The monomer–dimer gas on the square lattice with two types of bond

The infinite square lattice has sites A and B in each cell (r₁,r₂). With a bare letter meaning cell 0, the bonds of type 1 are the translates of A–A(0,1) and A–B; those of type 2 are the translates of A–B(−1,0) and B–B(0,1). Dimers cover bonds, no two sharing a site, with activity 2z on type 1 and z on type 2, where z = 1/2. Bound the pressure p = lim (ln Z)/N per site.

Bounds are rounded outwards (lower ones down, upper ones up). Gaps and percentages come from the printed numbers.

By Heilmann–Lieb the matching polynomial's roots are real, with squares x ≤ 4×6 = 24, as a path continues along bonds of total weight at most 6. So p is the mean of g(x) = ½ ln(1 + (1/2)x), whose derivatives alternate in sign. By Godsil, ⟨xᵏ⟩ counts closed walks of length 2k on the tree of self-avoiding paths, each outward step weighted by its activity over z.

From A, the paths of 1, 2, … steps weigh 7, 30, 126, 524, 2212, and the closed walks of 2, 4, … steps 7, 7² + 2×2×5 + 2×3 + 4 = 79, 7³ + 2×7×30 + 2×2×5² + 2×3² + 4² + 126 = 1023, then 14159 and 203999.
From B, the paths of 1, 2, … steps weigh 5, 24, 114, 452, 1904, and the closed walks of 2, 4, … steps 5, 5² + 2×5 + 6 + 2×4 = 49, 5³ + 2×5×24 + 2×5² + 6² + 2×4² + 114 = 597, then 8033 and 114133.
With two rings of 4 bonds per cell, of total weight 10, the mean first departs from that on the tree of all non-reversing paths at k = 4: 11136 − 8×10/2 = 11096.

For k = 0, 1, …, the moments mₖ = ⟨xᵏ⟩ begin 1, 6, 64, 810, 11096, 159066, 2348764, 35414490. The means of (24 − x)xᵏ begin 18, 80, 726, 8344, 107238, 1468820.

A Gauss, Radau or Lobatto rule replaces the spectrum by a few weighted nodes with the same moments up to order K, fixing none, one or both ends of x's range as nodes. The others are the roots of a polynomial that is orthogonal under the weight which vanishes at those ends. The rule integrates a Hermite interpolant of g, whose remainder has one sign, so rules with a node at 0 give lower bounds and the others upper bounds.
K = 1: Lobatto gives (3/4) g(0) + (1/4) g(24), so p ≥ 0.320.
   Gauss gives g(6), so p ≤ 0.694.
K = 2: Radau gives (7/16) g(0) + (9/16) g(32/3), so p ≥ 0.519.
   Radau gives (81/88) g(40/9) + (7/88) g(24) ≈ 0.5385 + 0.1020, so p ≤ 0.641.
K = 3: Lobatto gives 0.3827 g(0) + 0.5906 g(363/40) + (191/7164) g(24) ≈ 0 + 0.505 + 0.034, so p ≥ 0.539.
   Gauss, from the roots of 14x² − 213x + 382, gives 0.6453 g(2.077) + 0.3547 g(13.14) ≈ 0.230 + 0.359, so p ≤ 0.589.
K = 4: Radau, from the roots of 191x² − 3684x + 13511, gives 0.26874 g(0) + 0.47712 g(4.925) + 0.25414 g(14.36) ≈ 0 + 0.296 + 0.267, so p ≥ 0.563.
   Radau, from the roots of 1667x² − 23028x + 35111, gives 0.5973 g(1.745) + 0.3945 g(12.07) + 0.008203 g(24) ≈ 0.187 + 0.385 + 0.011, so p ≤ 0.583.
K = 5: Lobatto, from the roots of 35111x² − 630324x + 2058113, gives 0.2452 g(0) + 0.4630 g(4.291) + 0.2892 g(13.66) + 0.002608 g(24) ≈ 0 + 0.2653 + 0.2976 + 0.0033, so p ≥ 0.5662.
   Gauss, from the roots of 3631x³ − 86448x² + 506569x − 447852, gives 0.46475 g(1.0710) + 0.34526 g(7.6155) + 0.1900 g(15.12) ≈ 0.09966 + 0.27107 + 0.20397, so p ≤ 0.5747.
K = 6: Radau, from the roots of 37321x³ − 1044403x² + 8212819x − 15627967, gives 0.18959 g(0) + 0.39240 g(2.8003) + 0.26934 g(9.5883) + 0.14867 g(15.596) ≈ 0 + 0.1718 + 0.2366 + 0.1616, so p ≥ 0.5700.
   Radau, from the roots of 201845x³ − 4533541x² + 24401759x − 19165813, gives 0.4356 g(0.9440) + 0.3452 g(6.865) + 0.21842 g(14.652) + 0.0007949 g(24) ≈ 0.0842 + 0.2570 + 0.2315 + 0.0010, so p ≤ 0.5737.

Gaps are relative to the last row's midpoint, p ≈ 0.572, and some odd K are skipped.
K | p ≥ | p ≤ | gap/p
6 | 0.5700 | 0.5737 | 0.65%
7 | 0.5705 | 0.5722 | 0.30%
8 | 0.57124 | 0.57198 | 0.13%
10 | 0.57148 | 0.57165 | 0.030%
12 | 0.571539 | 0.571574 | 0.0061%
13 | 0.571543 | 0.571561 | 0.0031%
These rules and 13 exact moments took 0.2 s. The Mayer series begins 3/2 − 4 + 135/8 − 1387/16 ≈ −72.31, with growing terms. At K = 8, knowing only x ≤ 48 gives p ≤ 0.57208, and having no ceiling p ≤ 0.57218, which multiply the gap by 1.1 and 1.3.

The covered share of the sites is ρ = ⟨zx/(1 + zx)⟩. Its derivatives in x alternate too, and the rules without the top node are Padé approximants. These are the first few.
ρ ≤ 6z/(1 + 6z) = 0.7500
ρ ≥ 18z/(3 + 32z) ≥ 0.4736
ρ ≤ (84z + 382z²)/(14 + 213z + 382z²) ≤ 0.6366
ρ ≥ (1146z + 9880z²)/(191 + 3684z + 13511z²) ≥ 0.5623
ρ ≤ (21786z + 286304z² + 447852z³)/(3631 + 86448z + 506569z² + 447852z³) ≤ 0.6034
K = 13 gives 0.59072 ≤ ρ ≤ 0.59088. The Bethe approximation, which ignores rings, gives p ≈ 0.5704, and that lies 0.20% of p below the lower bound.